A moment bootstrap for the attractive Hubbard model on the square tube at n = 1/2

Spin-½ electrons move on an infinite one-dimensional lattice with sites A, B, C and D in each cell. Each cell's bonds, with the far end's cell offset in brackets, are of two types:
  α (legs): A–A(1), B–B(1), C–C(1), D–D(1)
  β (rungs): A–B, A–D, B–C, C–D
Each site has four bonds.

  H = −Σ_bonds t T_ij + Σ_sites U d_i,

with T_ij = Σ_σ (c†_iσ c_jσ + h.c.), n_i = n_i↑ + n_i↓ and d_i = n_i↑ n_i↓. Here t = 1 and U = −6. There are n = 1/2 electrons per site, or 2 per cell, and e is the ground-state energy per site. Which families of operators raise the lower bound on e most?

Bounds on e are rounded outwards (lower ones down, upper ones up). Gaps and percentages come from the rounded bounds.

For any operators O_a, the matrix ⟨O_a† O_b⟩ is positive semidefinite. The expectation values (moments) of a ground state averaged over the symmetries of H obey this. So the least energy of all symmetric moments that do, and that have the given density, is a lower bound, which a sum of squares certifies. Sites are named by position, so B1 is site B of cell 1. The equation of motion
  [c↑(A1), H] = −[c↑(A0) + c↑(B1) + c↑(D1) + c↑(A2)] − 6 n↓(A1) c↑(A1)
suggests which O to try.

Positive density matrices on single bonds, kept throughout, give e ≥ −2.8861. At that optimum the amplitudes g = ⟨c†_i↑ c_j↑⟩ around a site have Σg² = 4 × 0.234² ≈ 0.219, above Pauli's limit ⟨n↑⟩(1 − ⟨n↑⟩) = 0.250 × 0.750 ≈ 0.188. Operators are taken from windows: those of radius 0 to 2, counted in bonds, around the sites A0 B0 C0 hold 3, 10 and 18 sites. Taking as O every c_i and c†_i in the largest window gives −2.6199. That optimum has Σg² = 4 × 0.1625² ≈ 0.106. The site is empty, spin up, spin down or doubly occupied with probabilities 0.720, 0.030, 0.030 and 0.220, for which Cauchy–Schwarz allows 0.030(√0.720 + √0.220)² ≈ 0.052, so no state has these moments. Adding b_iσ = (2n_i,−σ − 1)c_iσ gives −2.1433. With windows of radius 0, 1 and 2 this bound is −2.8196, −2.1872 and −2.1433.

Upper bounds come from trial states. Uncorrelated sites, filled at random so as to minimize just the on-site terms, have energy −1.5. A BCS state (on-site pair amplitudes up to 0.35) gives e ≤ −1.9614. Matrix-product states of bond dimension 16, 40 and 100 give e ≤ −1.9124, −1.9734 and −1.9977. A gap is the distance from a lower bound to −1.9977, relative to the energy −1.5 + 1.9977 = 0.4977 gained over the uncorrelated sites.

Each round now tries every remaining family and keeps the best. One-site operators fill the window of radius 2, and the others that of radius 1, which has 14 bonds. Here a pair i, j is a bond; l is two bonds from i; ñ_i = n_i − 1; S is the spin. Adjoints and all spin components are included. The 4-site ρ is the density matrix of the sites A0 B0 A1 B1. A ground state also has ⟨[H, O]⟩ = 0, which is tried for number-conserving O of low degree whose equation needs no new moments. Each entry is the rise of the rounded lower bound, in percent of the distance 0.1456 from −2.1433 to the upper bound, and 0 stands for anything under 0.05.
family | new moments at first | round 1 | round 2 | round 3 | round 4 | round 5 | round 6
{n_i, n_i², S_i, c†_i c_j} | 151 | 0 | 0 | 0 | 0.1 | 0 | 0
{c_i c_i, c_i c_j} | 59 | 0 | 0 | 0.8 | 0.8 | 0.8 | 0.8
ñ_i c_j | 107 | 22.0 | kept | kept | kept | kept | kept
S_i c_j | 141 | 15.0 | 4.1 | 3.5 | kept | kept | kept
c†_i c_j c_j | 107 | 8.0 | 13.4 | kept | kept | kept | kept
S_i S_j | 41 | 0 | 0 | 0 | 0 | 0 | 0
ñ_i b_j | 107 | 9.1 | 3.3 | 1.6 | 1.8 | 1.3 | 1.0
S_i c_l | 221 | 3.4 | 2.7 | 2.2 | 2.5 | 1.6 | kept
4-site ρ | 275 | 2.5 | 0.6 | 1.4 | 1.8 | 1.6 | 1.6
⟨[H, O]⟩ = 0 | 0 | no equations | no equations | no equations | 2.7 | kept | kept
Once S_i c_j is in, the gain from ⟨[H, O]⟩ = 0 grows from 0% to 2.7%. Most of what S_i c_j offered in round 1 is also supplied by ñ_i c_j.

In the ladder each row adds to those above it. The last columns are some uncertified means at one optimum. Sums and limits use their unrounded values.
added | moments | largest matrix | seconds for this solve alone | lower bound | gap | d_i | T_ij on α | T_ij on β | S_i·S_j on α | S_i·S_j on β | Σg² | its Cauchy–Schwarz limit
bonds only | 18 | 4 | <0.1 | −2.8861 | 179% | 0.169 | 0.936 | 0.936 | −0.122 | −0.122 | 0.219 | 0.122
c_i | 30 | 18 | <0.1 | −2.6199 | 125% | 0.220 | 0.650 | 0.650 | −0.045 | −0.045 | 0.106 | 0.052
b_i | 54 | 36 | <0.1 | −2.1433 | 29% | 0.186 | 0.527 | 0.503 | −0.019 | −0.015 | 0.066 | 0.102
ñ_i c_j | 161 | 64 | 0.2 | −2.1112 | 23% | 0.181 | 0.525 | 0.501 | −0.027 | −0.021 | 0.066 | 0.108
c†_i c_j c_j | 321 | 92 | 0.6 | −2.0917 | 19% | 0.179 | 0.535 | 0.485 | −0.028 | −0.022 | 0.065 | 0.111
S_i c_j | 564 | 120 | 2 | −2.0866 | 18% | 0.179 | 0.531 | 0.483 | −0.023 | −0.019 | 0.064 | 0.111
⟨[H, O]⟩ = 0 | 564 | 120 | 1 | −2.0826 | 17% | 0.175 | 0.542 | 0.492 | −0.024 | −0.020 | 0.067 | 0.116
S_i c_l | 1030 | 158 | 4 | −2.0802 | 17% | 0.175 | 0.541 | 0.487 | −0.025 | −0.020 | 0.066 | 0.115
4-site ρ | 1242 | 158 | 6 | −2.0779 | 16% | 0.176 | 0.539 | 0.485 | −0.025 | −0.020 | 0.066 | 0.114
all the others at once | 1760 | 186 | 13 | −2.0749 | 16% | 0.175 | 0.541 | 0.485 | −0.025 | −0.020 | 0.066 | 0.115
A spin with four neighbours has Σ_j S_i·S_j ≥ −1.5. In the row 'c_i', a site holds a spin with probability 0.060, which allows −0.090, yet the sum is −0.180. The later rows respect this to 0.01.

From the bound −2.0779 after round 6, leaving out c_i costs 0.1002; b_i costs 0.0765; c†_i c_j c_j costs 0.0225; ñ_i c_j costs 0.0189; S_i c_j costs 0.0085; ⟨[H, O]⟩ = 0 costs 0.0027; S_i c_l costs 0.0024; 4-site ρ costs 0.0023.

The gap 0.0772 of the best bound splits among the terms of H by the difference of their uncertified means:
term | coefficient per site | mean in the bound | in the best trial state | part of the gap
d_i | −6 | 0.1749 | 0.1862 | −0.068
T_ij on α bonds | −1 | 0.5409 | 0.4218 | 0.119
T_ij on β bonds | −1 | 0.4845 | 0.4586 | 0.026

Result: −2.0749 ≤ e ≤ −1.9977, a gap of 16%. The best mean-field energy found, −1.9614, is too high by 0.0363 to 0.1135.